Cutting the anion of 7-azaindole into fragments: lower bounds in the Hubbard model

The neutral parent is C₇H₆N₂, with the SMILES c1cnc2[nH]ccc2c1. Its nine heavy atoms, numbered in that order, have one π orbital each, and the 10 bonds are 1–2–…–9, 1–9 and 4–8. The Hamiltonian is H = −t Σ hᵢⱼ + Σ εᵢnᵢ + U Σ nᵢ↑nᵢ↓, where hᵢⱼ = Σσ (c†ᵢσ cⱼσ + h.c.) hops along a bond. Here t = 1 and U = 2, so energies are in units of t. The site energy εᵢ is −0.5 on nitrogen 3, −2.5 on nitrogen 5, and 0 elsewhere.

We bound E₀, the lowest energy of this finite lattice model with 11 π electrons, using interacting pieces of at most six atoms.

Bounds are rounded outwards (lower ones down, upper ones up). Gaps and percentages come from the printed numbers.

From above, the best determinant found gives −9.165 and a Lanczos vector of spin 1/2 over 10,584 determinants gives E₀ ≤ −9.590, with a hopping energy of −10.4. For a lower bound, put xᵢ = nᵢ − 1 and qᵢ = xᵢ²/2. Since Σxᵢ = 2, the on-site terms equal 2Σqᵢ − 0.5x₃ − 2.5x₅ − 1, and any multiple μ(Σxᵢ − 2) can be subtracted. If H is cut into pieces, E₀ is at least the sum of their lowest eigenvalues, each taken over all electron numbers N and spins S (Anderson's bound).

Start with the pentagons and hexagons. Each term is shared equally among those of the two pieces that contain it. Here μ = 1.2, which leaves a constant of 1.4.

piece | how many | N, S | energy ≥
−(h₁₂ + h₁₉ + h₂₃ + h₃₄ + h₈₉) − 0.5h₄₈ + 2(q₁ + q₂ + q₃ + q₉) + q₄ + q₈ − 1.2(x₁ + x₂ + x₉) − 1.7x₃ − 0.6(x₄ + x₈) | 1 | 7, 1/2 | −5.520
−(h₄₅ + h₅₆ + h₆₇ + h₇₈) − 0.5h₄₈ + q₄ + q₈ + 2(q₅ + q₆ + q₇) − 0.6(x₄ + x₈) − 3.7x₅ − 1.2(x₆ + x₇) | 1 | 6, 0 | −6.176

So E₀ ≥ 1.4 − 5.520 − 6.176 = −10.296. The pieces' ground states disagree: ⟨h₄₈⟩ is 0.43 in {1, 2, 3, 4, 8, 9} but 1.30 in {4, 5, 6, 7, 8} (the trial state has 1.15), and ⟨q₈⟩ is 0.185 in {1, 2, 3, 4, 8, 9} but 0.201 in {4, 5, 6, 7, 8} (the trial state has 0.207). Moving a little of a term to the piece where it contributes the higher energy raises the sum.

The next table tunes the shares, then adds a free-electron piece that spans the whole graph (its minimum is −Σ|one-electron levels|), and then lets overlapping pieces trade terms Sᵢ·Sⱼ, xᵢxⱼ and longer hops that cancel in the sum. Each entry has its own tuned μ.

pieces | how many | atoms in each | equal | tuned | free piece | trades | gap/hopping energy | seconds
bonds | 10 | 2 | −14.503 | −14.203 | −11.242 | −11.242 | 16% | 1.4
stars (an atom and its neighbours) | 9 | 3–4 | −11.786 | −11.192 | −10.600 | −10.197 | 5.8% | 3.3
connected triples | 13 | 3 | −12.477 | −11.722 | −10.747 | −10.389 | 7.7% | 5.1
pentagons and hexagons | 2 | 5–6 | −10.289 | −10.141 | −10.034 | −9.959 | 3.5% | 6.9
connected sets of four | 19 | 4 | −11.781 | −10.647 | −10.432 | −10.024 | 4.2% | 16
bonds with all their neighbours | 10 | 4–6 | −11.341 | −10.464 | −10.309 | −9.923 | 3.2% | 20

For the bonds with all their neighbours, the three steps remove 50%, 9% and 22% of the equal shares' gap.

Here is a whole certificate on the pentagons and hexagons, with the shares from the column “trades” rounded. Here μ = 1.09, which leaves a constant of 1.18. A piece's slack is its mean in the trial state less its bound.

piece | copies | N, S | energy ≥ | slack
−h₁₂ − 0.04h₁₄ − 0.01h₁₈ − 1.01(h₁₉ + h₂₃) − 0.09h₂₄ − 0.14h₂₈ − 0.05h₂₉ − 0.84h₃₄ + 0.03h₃₈ + 0.04h₃₉ − 0.39h₄₈ + 0.17h₄₉ − 0.6h₈₉ + 2(q₁ + q₂ + q₃ + q₉) + 1.41q₄ + 0.89q₈ − 1.09x₁ − 1.07x₂ − 1.6x₃ − 0.43x₄ − 0.32x₈ − 0.98x₉ − 0.27x₄x₈ + 0.05S₄·S₈ | 1 | 7, 1/2 | −4.384 | 0.148
−0.87(h₄₅ + h₆₇) − 0.14h₄₆ + 0.04h₄₇ − 0.07h₄₈ − 0.98h₅₆ − 0.05h₅₇ + 0.01h₅₈ − 0.24h₆₈ − 0.59h₇₈ + 0.59q₄ + 2(q₅ + q₆ + q₇) + 1.11q₈ − 0.47x₄ − 3.57x₅ − 1.18x₆ − 1.24x₇ − 0.51x₈ + 0.27x₄x₈ − 0.05S₄·S₈ | 1 | 7, 1/2 | −4.556 | 0.127
0.04h₁₄ + 0.01(h₁₈ + h₁₉ + h₂₃) + 0.09h₂₄ + 0.14(h₂₈ + h₄₆) + 0.05(h₂₉ + h₅₇) − 0.16h₃₄ − 0.03h₃₈ − 0.04(h₃₉ + h₄₇) − 0.13(h₄₅ + h₆₇) − 0.54h₄₈ − 0.17h₄₉ − 0.02h₅₆ − 0.01h₅₈ + 0.24h₆₈ − 0.41h₇₈ − 0.4h₈₉ − 0.02(x₂ + x₅) + 0.01x₃ − 0.19x₄ + 0.09x₆ + 0.15x₇ − 0.26x₈ − 0.11x₉ | 1 | free | −2.220 | 0.115

So E₀ ≥ 1.18 − 4.384 − 4.556 − 2.220 = −9.980. The slacks add up to 0.390, which is this certificate's gap, and 38% of that lies in the piece on {1, 2, 3, 4, 8, 9}. The best entry in the table of all the cuts gives −9.923 ≤ E₀ ≤ −9.590.